Seven strictly correlated electrons in a row of three Gaussian dots

On a continuous line, the density ρ is a sum of normalized peaks, with weights 1 for exp(−0.5x²), 3.1 for exp(−0.5(x − 3)²) and 2.9 for exp(−2(x − 6)²). Pairs at distance d repel with w = 1/d. V is the least mean repulsion of any plan, a joint distribution of the seven positions with density ρ.

Bounds on the repulsion are rounded outwards (lower ones down, upper ones up). Gaps come from the printed numbers.

Let N(x) be the mean number to the left of x. For falling, convex w, Seidl's plan is optimal (Colombo, De Pascale and Di Marino): draw t uniformly from (0, 1), and put the electrons where N(x) = t, t + 1, t + 2, t + 3, t + 4, t + 5 and t + 6. It keeps the count in every interval as steady as whole numbers allow. Here the electrons' territories meet at x = 1.21, 2.54, 3.37, 4.77, 5.76 and 6.20.

To bound its energy, cut t into K equal slices. Since w is convex, a pair's mean repulsion in a slice is at least w at its mean distance (Jensen), and at most the chord of w there, drawn across all distances that the positions' ranges allow (w at the least, if they are unbounded). For K = 5, with the chords from unrounded positions:
t | ranges of the positions | mean positions | repulsion ≥ | ≤
0 to 0.2 | −∞ to −0.84, 1.21 to 1.61, 2.54 to 2.72, 3.37 to 3.55, 4.77 to 5.18, 5.76 to 5.85, 6.20 to 6.30 | −1.400, 1.417, 2.631, 3.461, 4.997, 5.804, 6.249 | 11.20 | 11.88
0.2 to 0.4 | −0.84 to −0.26, 1.61 to 1.91, 2.72 to 2.88, 3.55 to 3.75, 5.18 to 5.39, 5.85 to 5.94, 6.30 to 6.41 | −0.53, 1.77, 2.80, 3.65, 5.29, 5.89, 6.35 | 12.08 | 12.49
0.4 to 0.6 | −0.26 to 0.23, 1.91 to 2.15, 2.88 to 3.04, 3.75 to 3.99, 5.39 to 5.54, 5.94 to 6.02, 6.41 to 6.55 | −0.0112, 2.0360, 2.9608, 3.8669, 5.4695, 5.9803, 6.4743 | 12.55 | 12.96
0.6 to 0.8 | 0.23 to 0.72, 2.15 to 2.36, 3.04 to 3.20, 3.99 to 4.30, 5.54 to 5.66, 6.02 to 6.11, 6.55 to 6.74 | 0.475, 2.259, 3.122, 4.135, 5.599, 6.067, 6.635 | 12.70 | 13.14
0.8 to 1 | 0.72 to 1.21, 2.36 to 2.54, 3.20 to 3.37, 4.30 to 4.77, 5.66 to 5.76, 6.11 to 6.20, 6.74 to ∞ | 0.969, 2.453, 3.288, 4.516, 5.707, 6.155, 6.963 | 12.41 | 13.76

Averaging over the slices, with the last upper bound standing for V in gap/V:
K | V ≥ | V ≤ | gap/V | time
1 | 11.9 | no bound | – | 0.02 s
2 | 12.0 | 16.6 | 38% | 0.03 s
5 | 12.188 | 12.846 | 5.4% | 0.06 s
20 | 12.219 | 12.272 | 0.43% | 0.3 s
100 | 12.2224 | 12.2263 | 0.032% | 1 s
500 | 12.22264 | 12.22306 | 0.0034% | 5 s

The dual certificate is the Kantorovich potential u, whose slope at x is the leftward force from the other electrons when one is at x. With u(−∞) = 0, uncertified and from unrounded positions:
x | ρ | N(x) | the others | u′ | u
−2 | 0.054 | 0.023 | 1.3, 2.6, 3.4, 4.8, 5.8, 6.2 | 0.23 | 1.12
−1 | 0.24 | 0.159 | 1.5, 2.7, 3.5, 5.1, 5.8, 6.3 | 0.35 | 1.40
0 | 0.41 | 0.504 | 2.0, 3.0, 3.9, 5.5, 6.0, 6.5 | 0.51 | 1.82
1 | 0.41 | 0.912 | 2.5, 3.3, 4.5, 5.7, 6.2, 6.9 | 0.85 | 2.47
2 | 0.80 | 1.469 | −0.1, 2.9, 3.8, 5.4, 6.0, 6.5 | 1.41 | 3.53
3 | 1.2 | 2.549 | 0.1, 2.1, 3.9, 5.5, 6.0, 6.5 | 0.18 | 4.67
4 | 0.75 | 3.608 | 0.3, 2.2, 3.0, 5.5, 6.0, 6.6 | −0.65 | 3.97
5 | 0.48 | 4.095 | −1.3, 1.4, 2.6, 3.5, 5.8, 6.2 | 1.50 | 4.24
6 | 2.3 | 5.546 | 0.1, 2.1, 3.0, 3.9, 5.5, 6.5 | −0.57 | 7.29
7 | 0.31 | 6.934 | 1.1, 2.5, 3.3, 4.6, 5.7, 6.2 | −2.39 | 3.15

Moving the peaks, with their shapes fixed (K = 200):
centres | V ≥ | V ≤
0, 1.5, 3 | 19.2664 | 19.2688
0, 2.25, 4.5 | 14.6715 | 14.6732
0, 4.5, 9 | 10.1847 | 10.1861
0, 6, 12 | 9.3306 | 9.3323